Gap of an XYZ ferromagnet at its factorizing field on the square bilayer

Spins ½ sit on the square bilayer (each site has 4 in-plane bonds and 1 interlayer bond). H sums a term h over the bonds: P + (3/2)Q on in-plane bonds and 2P + 2Q on interlayer bonds, where P projects on 2|↑↑⟩ − 3|↓↓⟩ and Q on the singlet. Bound the least nonzero level Δ in the limit of large tori.

All bounds are rounded outwards (lower ones down, upper ones up). The percentage width comes from the printed bounds.

In Pauli matrices, h = 5/8 − (63/104)XX′ − (15/104)YY′ − (1/8)ZZ′ − (5/52)(Z + Z′) on in-plane bonds and h = 1 − (25/26)XX′ − (1/26)YY′ − (5/26)(Z + Z′) on interlayer bonds. The two uniform products of |↑⟩ ± (√6/3)|↓⟩ have zero energy, and overlap by 1/5 per site.

Upper bounds. Call one ground state's spin 0 and the orthogonal spin 1. Then h on in-plane bonds gives 01 the energy 63/52 and 11 the energy 1/13, with amplitude −15/52 for 01 ↔ 10 and −√6/13 for 01 ↔ 11; h on interlayer bonds gives 01 the energy 25/13 and 11 the energy 2/13, with amplitude −1/13 for 01 ↔ 10 and −2√6/13 for 01 ↔ 11. Waves of a few flips become orthogonal to both ground states on large tori. One flip spread evenly over all sites costs 4 × 12/13 + 1 × 24/13 = 72/13. The normalized uniform waves of one flip, two on in-plane bonds and two on interlayer bonds have the matrix [[72/13,−4√3/13,−4√3/13], [−4√3/13,291/26,0], [−4√3/13,0,128/13]], whose lowest level gives Δ ≤ 5.43. Bloch waves of all configurations within 1, 2 moves of one flip (7, 39 per cell, 0.05 s) give 5.43, 5.42, and 97.4% of the best one's weight is on single flips. Allowing up to 4 moves gains nothing in the first 3 digits.

Lower bounds come from H² ≥ γH. In H², products of disjoint bonds are ≥ 0, and adjacent ones obey {h,h′} ≥ −c(h + h′), with c set by the worse parity sector of three spins:
in-plane then in-plane, on ↓↑↑, ↑↓↑, ↑↑↓, ↓↓↓: h + h′ = [[55,−39,0,−24], [−39,78,−39,0], [0,−39,55,−24], [−24,0,−24,72]]/52, {h,h′} = [[1248,−2145,2097,−1800], [−2145,3042,−2145,1872], [2097,−2145,1248,−1800], [−1800,1872,−1800,2592]]/2704, c = 0.2969 ≤ 0.297
in-plane then interlayer, on ↓↑↑, ↑↓↑, ↑↑↓, ↓↓↓: h + h′ = [[71,−39,0,−48], [−39,91,−52,0], [0,−52,68,−24], [−48,0,−24,108]]/52, {h,h′} = [[624,−819,795,−900], [−819,1014,−715,780], [795,−715,416,−744], [−900,780,−744,1296]]/676, c = 0.3277 ≤ 0.328
Also h ≤ h² ≤ (3/2)h on in-plane bonds and h² = 2h on interlayer bonds. So the weakest bonds, the in-plane ones, are left with γ = 1 − 6 × 0.297 − 2 × 0.328 ≈ −1.4, which proves nothing.

Knabe's argument squares the star of bonds at each site, which counts each adjacent pair once and each h² twice. The star of 5 has gap ≥ 1.131. Then the weakest bonds, the interlayer ones, are left with γ = 1.131 + 1.131 − 2, and Δ ≥ 0.262.
The squares of bonds have gap ≥ 1.535 (a root of 338x³ − 3211x² + 9026x − 7512) or ≥ 1.988 (a root of 169x⁴ − 2704x³ + 15279x² − 36130x + 30048). Square each instead, correct the count of h², and pay c for the adjacent pairs left over. Then the weakest bonds, the in-plane ones, are left with γ = 2 × 1.535 + 1 × 1.988 − 3 − 2 × 0.297, and Δ ≥ 1.464.

A semidefinite program instead splits H² − γH, sharing out its nearby products and each P and Q among clusters so that every cluster's operator is ≥ 0:
clusters added | shapes so far | unknown weights | Δ ≥ | seconds
three connected sites | 3 | 8 | fails (≈ −0.97) | 0.02
a site with its neighbours and all their mutual bonds | 4 | 15 | 1.03 | 0.04
loops of 4 sites | 6 | 26 | 2.87 | 0.08
all connected sets of 4 | 16 | 95 | 2.90 | 0.2
all connected sets of 5 | 51 | 533 | 3.77 | 1
two loops with a common bond, up to 7 sites | 55 | 598 | 5.12 | 2
Without the products of disjoint bonds, the last row would give 1.04.

So 5.12 ≤ Δ ≤ 5.42, a width of 5.5% of the upper bound.